Laser alignment of 2-chloro-3-methylthiophene at 2 GW/cm²

Treat 2-chloro-3-methylthiophene (SMILES Cc1ccsc1Cl) as a rigid rotor with polarizabilities 16.25, 15.36 and 8.85 Å³ along its principal axes of inertia a, b and c (B3LYP/def2-SVPD), in a linearly polarized, nonresonant laser. With no angular momentum about the polarization, a state is a function of the polarization's direction n = (x, y, z) in that frame. In GHz, with L = −i n×∇ on the unit sphere, rounded rotational constants, a coupling of 0.3163 per Å³·GW/cm² and an isotropic shift dropped,

H = 2.54 L_x² + 1.81 L_y² + 1.06 L_z² − 4.68x² − 4.12y².

Ignoring nuclear spin, bound the ground level E, the distance δ to the lowest level that is odd under n → −n, and the alignment ⟨x²⟩. All claims are about this model, not about experiment.

Bounds, including derived ones, are rounded outwards (lower ones down, upper ones up). Percentages come from the printed numbers.

Write X = x², Y = y² and Z = z², so that X + Y + Z = 1. Since ‖(iL_x − w·yz)ψ‖² ≥ 0, L_x² ≥ w(Z − Y) − w²YZ for any real w, and cyclically for the other axes. The choices w = (−0.503, 0.764, −0.261) give

2.54 L_x² ≥ −1.27762(Z − Y) − 0.64264286YZ,
1.81 L_y² ≥ 1.38284(X − Z) − 1.05648976ZX,
1.06 L_z² ≥ −0.27666(Y − X) − 0.07220826XY,

so H ≥ U ≈ −3.0205X − 3.11904Y − 2.66046Z − 0.64264YZ − 1.05649ZX − 0.07221XY. A quadratic on a triangle is lowest at a corner, or at a stationary point of an edge or of the inside. The corners give −3.02050, −3.11904 and −2.66046, and the stationary points −3.13222 at (0, 0.857, 0.143), −3.13528 at (0.67, 0, 0.33) and −3.13698 at (0.421, 0.323, 0.255). Hence E ≥ −3.1370, where the potential alone gives −4.68.

The table shows what each square is worth, with the other w's optimized again. If the w's add to zero, U is the local energy of the exponential of a quadratic form, as in Barta's method. Slack is the distance to the best upper bound below, −3.06590974, relative to the zero-point energy 1.61.

choice | bound | slack
all three free | −3.1370 | 4.4%
sum zero: (−0.503, 0.764, −0.261) | −3.1370 | 4.4%
without 2.54 L_x² | −3.446 | 24%
without 1.81 L_y² | −3.487 | 26%
without 1.06 L_z² | −3.208 | 8.8%

Here the third free parameter gains almost nothing over Barta's form.

From above, a constant has energy −8.8/3, so E ≤ −2.9333, too high by 8.2% of the zero-point energy. To converge, keep the spherical harmonics of one parity up to degree J (Ritz's upper bound), and among the rest replace the potential by −4.68. That lowers H and leaves only degree J + 2 coupled, while higher degrees lie above 1.06(J + 4)(J + 5) − 4.68.

J (even, odd) | E | odd level | δ | time
0, 1 | [−3.10, −2.93] | [−0.815, −0.761] | [2.11, 2.34] | 10 ms
2, 3 | [−3.06594, −3.06558] | [−0.809137, −0.809083] | [2.25644, 2.25686] | 10 ms
4, 5 | [−3.06590988, −3.06590974] | [−0.809133963, −0.809133950] | [2.25677, 2.25678] | 10 ms

This passes the three squares at J = 0. Without the laser δ would be 2.87, so it is now 0.79 of that. E is concave in the coefficient 4.68 of −x², with slope −⟨x²⟩. It is at least −3.046919 at 4.63 and −3.084963 at 4.73, and at most −3.065909 midway. So (−3.046919 + 3.065909)/0.05 ≤ ⟨x²⟩ ≤ (−3.065909 + 3.084963)/0.05, and the a axis of 2-chloro-3-methylthiophene has 0.3798 ≤ ⟨x²⟩ ≤ 0.3811. The last Ritz state has means (0.38, 0.342, 0.277) for (X, Y, Z), uncertified.

Gaps and ratios use the printed bounds unless stated. Intermediate decimals and uncertified values are each rounded from full precision.